Whole electrons as constraints: selenoformaldehyde (H₂CSe) as the C–Se bond stretches, (10e, 9o)

The model geometry is planar C2v, with these bond lengths in Å: C–Se 1.74; each C–H 1.10. Angle: H1–C–H2 116°. From there C–Se is set to r = 1.74, 3.5, 4.3 and 5.6 Å, the pieces moving rigidly. At each point H is the Coulomb Hamiltonian of 10 electrons in the 9 active orbitals of a ¹A₁ CASSCF/def2-SVP solution, with 16 inner orbitals (9 a₁, 1 a₂, 3 b₁, 3 b₂) kept full. This finite model is defined by its integrals in double precision, and its lower bounds say nothing about the continuum.

The active orbitals are rotated to diagonalize their Löwdin population on one side of the bond, A (C, H1 and H2), assigned to A if that exceeds ½, and made natural within each side. At 5.6 Å, A has orbitals 1, 2, 3, 4, 5 and 6 of these (C2v labels):
1 (a₁): σ(C–H); C 2s 49%, H 1s 43%
2 (b₂): σ(C–H); C 2p 54%, H 1s 45%
3 (a₁): on C; C 2p 76%, C 2s 22%
4 (b₁): C 2pπ
5 (a₁): σ*(C–H); H 1s 53%, C 2s 28%
6 (b₂): σ*(C–H); H 1s 55%, C 2p 43%
7 (b₂): Se 4p
8 (a₁): Se 4p
9 (b₁): Se 4pπ

E(r) is H's lowest singlet eigenvalue, in millihartree (mEh) from −2438.610 hartree, and the stretching energy is E(5.6 Å) − E(1.74 Å). Do the density-matrix lower bounds share out fractions of an electron, and what does it buy to forbid that?

Energy bounds are rounded outwards (lower ones down, upper ones up). The gaps and percentages that follow come from the printed numbers.

⟨H⟩ is linear in the one- and two-electron density matrices (the moments), so its minimum under conditions that every state obeys is a lower bound, here certified in interval arithmetic. The minimizing moments are called the optimum. With annihilators a, occupations n = a†a and their total N, ⟨B†B⟩ ≥ 0 for any linear combination B of monomials aa (D), a†a† (Q) or a†a (G). For aaa (T1) or a†aa (T2), the three-electron terms cancel in ⟨B†B + BB†⟩ ≥ 0. The moments are spin-invariant, and obey the sum rules ⟨X(N − 10)⟩ = ⟨XS_z⟩ = 0 for X = 1 or a†a.

A count K, meaning a sum of occupations with integer coefficients, has integer eigenvalues, so ⟨(K − j)(K − j − 1)⟩ ≥ 0 for every whole j. This cut is linear in the moments. It says that if ⟨K⟩ has the fractional part f, then K's variance is at least f(1 − f), where G only asks for 0.

Full CI gives a numerically exact trial state Ψ, and a stretching energy of 159.632 mEh. Each lower bound below is followed by its gap to the trial energy, as a share of that. N_A counts the active electrons on A, and is listed by its mean and variance (rounded and uncertified). A ! marks a variance that no state could have.
r | E ≤ | N_A in Ψ | E ≥ by DQG | its N_A | E ≥ by DQG+T1+T2 | its N_A
1.74 Å | −0.138 | 5.848, 0.594 | −17.30 (11%) | 5.850, 0.560 | −0.679 (0.34%) | 5.848, 0.590
3.5 Å | 155.278 | 5.998, 0.027 | 137.53 (11%) | 5.981, 0.032 | 154.677 (0.38%) | 5.995, 0.028
4.3 Å | 158.932 | 6.000, 0.003 | 143.47 (9.7%) | 5.983, 0.004 ! | 158.626 (0.19%) | 5.999, 0.003
5.6 Å | 159.494 | 6.000, 0.000 | 144.35 (9.5%) | 5.983, 0.000 ! | 159.221 (0.17%) | 6.000, 0.000
So at 5.6 Å, DQG shares the charge between the sides as no state or mixture of states could.

At 5.6 Å, Ψ has the leading weights |221100211⟩ 0.974, |111111211⟩ 0.0064, |201102211⟩ 0.0045, |121110211⟩ 0.0037 (digits are occupations), and the mean occupations 1.98, 1.97, 1.00, 1.00, 0.02, 0.02, 2.00, 1.00, 1.00. The DQG optimum has 1.97, 1.97, 1.00, 0.98, 0.03, 0.03, 2.00, 1.01, 1.01. A search over coefficients 0 and ±1 now adds, at first one at a time, cuts that are violated by over 0.001 (n with no arrow counts both spins). Each line describes the optimum under the cuts above it, only the first few are shown, and a sum marked ≈ was taken before rounding. From DQG, each line's cut is the best of up to six tried, except an opening one for N_A.

From DQG, where E ≥ 144.35:
K = N_A = n₁ + n₂ + n₃ + n₄ + n₅ + n₆ has the mean 5.983 and the variance 0.000, below 0.983×0.017 = 0.017 (in Ψ, 6.000 and 0.000). Imposing ⟨(K − 5)(K − 6)⟩ ≥ 0 gives E ≥ 144.86, with 3.4% of the gap closed.
K = n₃↑ + n₄↑ + n₈↑ + n₉↑ − n₃↓ − n₄↓ − n₈↓ has the mean 0.500 and the variance 0.240, below 0.500×0.500 = 0.250 (in Ψ, 0.500 and 0.263). Imposing ⟨K(K − 1)⟩ ≥ 0 gains next to nothing.
K = n₂↑ + n₆↑ − n₄↑ has the mean 0.4995 and the variance 0.2434, below 0.4995×0.5005 = 0.2500 (in Ψ, 0.4980 and 0.2587). Imposing ⟨K(K − 1)⟩ ≥ 0 gives E ≥ 145.17, with 5.4% of the gap closed so far.

At 3.5 Å, the orbitals are 1 [σ(C–H), a₁], 2 [σ(C–H), b₂], 3 [on C, a₁], 4 [C 2pπ, b₁], 5 [σ*(C–H), a₁], 6 [σ*(C–H), b₂], 7 [Se 4p, b₂], 8 [Se 4p, a₁] and 9 [Se 4pπ, b₁], with the first 6 on A. Ψ has the leading weights |221100211⟩ 0.948, |220100221⟩ 0.013, |222100201⟩ 0.012, |111111211⟩ 0.0063, and the mean occupations 1.98, 1.97, 1.00, 1.00, 0.02, 0.02, 2.00, 1.00, 1.00. The DQG optimum has 1.97, 1.97, 1.01, 0.98, 0.03, 0.03, 1.98, 1.01, 1.03.

From DQG, where E ≥ 137.53:
K = n₂ + n₄ + n₆ − n₃ − n₈ has the mean 1.966 + 0.977 + 0.029 − 1.009 − 1.010 ≈ 0.953 and, from its terms' variances and covariances, the variance 0.056 + 0.024 + 0.048 + 0.039 + 0.046 + 2(−0.007 − 0.049 − 0.003 + 0.014 + 0.001 + 0.012 − 0.016 + 0.000 − 0.010 − 0.040) ≈ 0.015, below 0.953×0.047 = 0.045 (in Ψ, 0.994 and 0.021). Imposing ⟨K(K − 1)⟩ ≥ 0 gains next to nothing.
K = n₃ + n₇ + n₈ + n₉ − n₂ − n₆ has the mean 3.031 and the variance 0.014, below 0.031×0.969 = 0.030 (in Ψ, 3.006 and 0.021). Imposing ⟨(K − 3)(K − 4)⟩ ≥ 0 gains next to nothing.
K = n₁↑ + n₄↑ + n₆↓ − n₁↓ − n₆↑ has the mean 0.491 and the variance 0.239, below 0.491×0.509 = 0.250 (in Ψ, 0.500 and 0.268). Imposing ⟨K(K − 1)⟩ ≥ 0 gives E ≥ 137.86, with 1.9% of the gap closed so far.

The lower bounds after up to 103 such cuts each (at most 12 a round), with the share of each gap that the cut for N_A alone closes, and that all of them close (– if the search found none violated by over 0.001 at the start, or there was no gap):
r | DQG and cuts | N_A alone | all cuts | DQG+T1+T2 and cuts | N_A alone | all cuts
1.74 Å | −17.22 (11%) | – | 0.5% | −0.679 (0.34%) | – | –
3.5 Å | 138.15 (11%) | – | 3.5% | 154.677 (0.38%) | – | –
4.3 Å | 144.34 (9.1%) | 1.3% (E ≥ 143.67) | 5.6% | 158.626 (0.19%) | – | –
5.6 Å | 145.53 (8.7%) | 3.4% (E ≥ 144.86) | 7.8% | 159.221 (0.17%) | – | –

At 5.6 Å, DQG with cuts (29 s, the whole search included) is still looser than DQG+T1+T2 without (9.8 s). In this orbital space the stretching energy is at least 144.35 − (−0.138) = 144.488 mEh by DQG, and at least 159.221 − (−0.138) = 159.359 by DQG+T1+T2.